Partition function of an Ising antiferromagnet on a bipyramid over a 6-gon

Spins σ = ±1 on sites a to h have H = −ΣJσσ′ over 18 bonds.
J = −1: ab, ac, ae, af, ag, bc, bg, cd, de, ef, eh, fh, gh
J = −2: ad, bh, ch, dh, fg
Bound ln Z at kT = 2.

Bounds are rounded outwards (lower ones down, upper ones up), and the gaps between them come from the printed numbers.

As a trial state, keep only the tree ac, ad, bh, dh, ef, fg, fh. Correlations multiply along it, with t₁ = tanh(1/2) = 0.4621 and t₂ = tanh(1) = 0.7616, so the other bonds' J⟨σσ⟩ are: ab via dh, t₂³; ae via dhf, −t₁²t₂²; af via dh, t₁t₂²; ag via dhf, −t₁t₂³; bc via hda, −t₁t₂³; bg via hf, t₁t₂²; cd via a, −t₁t₂; ch via ad, 2t₁t₂²; de via hf, t₁²t₂; eh via f, −t₁²; gh via f, −t₁t₂. Gibbs–Bogoliubov adds (−t₁² − 2t₁t₂ + t₁²t₂ + 4t₁t₂² + t₂³ − t₁²t₂² − 2t₁t₂³)/T to 8 ln 2 + 3 ln cosh(1/2) + 4 ln cosh(1), so ln Z ≥ 7.754. Retuning the tree's correlations gives 7.882, with dh moving most, to −0.94.

If a random tree contains each bond with probability ρ, then H is the mean of tree models with couplings J/ρ, and convexity bounds ln Z from above. With the three trees
ab, ae, ag, cd, ch, fh, gh
ad, bc, bg, ch, de, dh, ef
ac, ad, af, bh, dh, eh, fg
equally likely, ln Z ≤ 8 ln 2 + (19/3) ln cosh(3/2) + (2/3) ln cosh(3) ≤ 12.503. Weighting all spanning trees by Π|J| makes ρ = |J| times the effective resistance: it runs from 53/171 on gh to about 0.59 on fg. The unrounded values give 12.480.

Any n sites can hold Σρ ≤ n − 1, and within that limit the best ρ evens out |J|/ρ. The densest part is the whole graph, with Σ|J| = 23 for seven tree bonds. So ln Z ≤ 8 ln 2 + 7 ln cosh(23/14) ≤ 12.451, whatever the signs.

Splitting Z by the relative signs of some spins merges them into one, which feels the sum of their fields. Each line bounds one branch's ln Z with its own best ρ, after any constant ΣJσσ′/T among the merged spins.
b = h: field −a − 3c − 2d − e − f − 2g; −1 + 7 ln 2 + 6 ln cosh(7/4) ≤ 10.3717
b = −h: field −a + c + 2d + e + f; 1 + 7 ln 2 + 6 ln cosh(17/12) ≤ 10.5361
b = h = d: field −3a − 4c − 2e − f − 2g; −2 + 6 ln 2 + 2 ln cosh(2) + 3 ln cosh(11/6) ≤ 8.306
b = h = −d: field a − 2c − f − 2g; 6 ln 2 + 4 ln cosh(11/8) + ln cosh(1) ≤ 7.568
b = −h = d: field −3a + f; 2 + 6 ln 2 + ln cosh(3/2) + 2 ln cosh(5/4) + ln cosh(1) + ln cosh(1/2) ≤ 8.840
b = −h = −d: field a + 2c + 2e + f; 6 ln 2 + 5 ln cosh(13/10) ≤ 7.552
b = h = d = e: field −4a − 4c − 2f − 2g; −3 + 5 ln 2 + 2 ln cosh(9/4) + 2 ln cosh(2) ≤ 6.2516
b = h = d = −e: field −2a − 4c − 2g; −1 + 5 ln 2 + ln cosh(2) + 3 ln cosh(3/2) ≤ 6.3571
b = h = −d = e: field −2c − 2f − 2g; 5 ln 2 + 2 ln cosh(3/2) + 2 ln cosh(5/4) ≤ 6.4482
b = h = −d = −e: field 2a − 2c − 2g; 5 ln 2 + 4 ln cosh(11/8) ≤ 6.4411
b = −h = d = e: field −4a; 2 + 5 ln 2 + ln cosh(2) + 2 ln cosh(1) + ln cosh(1/2) ≤ 7.7785
b = −h = d = −e: field −2a + 2f; 2 + 5 ln 2 + 3 ln cosh(4/3) + ln cosh(1/2) ≤ 7.7080
b = −h = −d = e: field 2c; 1 + 5 ln 2 + 3 ln cosh(1) + ln cosh(1/2) ≤ 5.8872
b = −h = −d = −e: field 2a + 2c + 2f; −1 + 5 ln 2 + 4 ln cosh(11/8) ≤ 5.4411
The table sums Z over these branches and those of further splits, giving each its own retuned tree for the lower bound. The spins are picked greedily for the upper bound, in an untimed search. Gaps are relative to ln Z − 8 ln 2, which by enumeration is 2.664.
spins merged | ln Z ≥ | ln Z ≤ | gap | time
bh | 8.005 | 11.151 | 118% | 0.1 s
bhd | 8.065 | 9.602 | 58% | 0.1 s
bhde | 8.155 | 8.931 | 29% | 0.2 s
bhdeg | 8.199 | 8.641 | 17% | 0.3 s

Of twelve rings of 3 bonds, all are frustrated; of 27 rings of 4 bonds, none is frustrated. Enumeration gives the levels −11 (×6), −9 (×12), −7 (×18), −5 (×22), … and ln Z = 8.209. Bethe's choice ρ = 1 gives 9.276, which the bounds already show to be too high. At other temperatures, without branching, ln Z is bounded as follows.
T | tree ≥ | exact | reweighted ≤
8 | 5.70 | 5.77 | 6.12
4 | 6.15 | 6.35 | 7.69
1 | 12.75 | 13.08 | 23.71
1/2 | 23.44 | 23.83 | 46.70